Casimir bounds for spins 1/2 on a six-armed star

All 7 sites have spin s = 1/2. H = Σ J Sᵢ·Sⱼ over 6 bonds:
J = 1 on 1–2, 1–3, 1–4, 1–5, 1–6, 1–7
Bound E₀, the lowest of its 128 energies, by splitting H into solvable pieces.

Bounds are rounded outwards (lower ones down, upper ones up). Gaps come from the printed bounds.

If H is a sum of pieces, E₀ is at least the sum of their lowest eigenvalues. S(A) sums the spins on the sites A, so S(A)² = Σ s(s+1) + 2Σ Sᵢ·Sⱼ. Two such spins of sizes a and b, coupled to c (written a ⊗ b → c), have S(A)·S(B) = [c(c+1) − a(a+1) − b(b+1)]/2.

Minimizing each bond, E₀ ≥ −6×(1/2)×(1/2 + 1) = −4.5. That would need S₁·S(2…7) = −6×0.75 = −4.5, below its minimum −2.

A star is a site with some of its neighbours. A linear program shares the couplings among stars:
  S₁·S(2…7) ≥ −(1/2)×(3 + 1) = −2
So E₀ ≥ −2.

Any state's mean energy bounds E₀ from above. A collinear state with 2…7 down satisfies every bond and gives −6×0.25 = −1.5. In a coupled state Sᵢ acts as gᵢS(A) (projection theorem), with g = 1 at first. Joining A to B adds the energy K times the product S(A)·S(B), where K = Σ J gᵢgⱼ over the bonds between them:
  Align S(2…7) to 3: g = 1/6.
  S₁ with S(2…7), 1/2 ⊗ 3 → 5/2: product (8.75 − 0.75 − 12)/2 = −2, K = 6×1×(1/6) = 1, energy −2.
So E₀ ≤ −2, with S = 5/2.

method | certified E₀ | relative gap to −2.0000
6 bonds | ≥ −4.5000 | 125%
+ 57 stars | ≥ −2.0000 | 0
SDP, ⟨O†O⟩ ≥ 0 for O linear in the spins (2 moments, <0.1 s) | ≥ −4.5001 | 125%
SDP, O quadratic (4 moments, <0.1 s) | ≥ −2.000001 | <0.001%
collinear | ≤ −1.5000 | 25%
coupled | ≤ −2.0000 | 0

The bounds meet: E₀ = −2 exactly, and the coupled state minimizes every piece of the last split at once.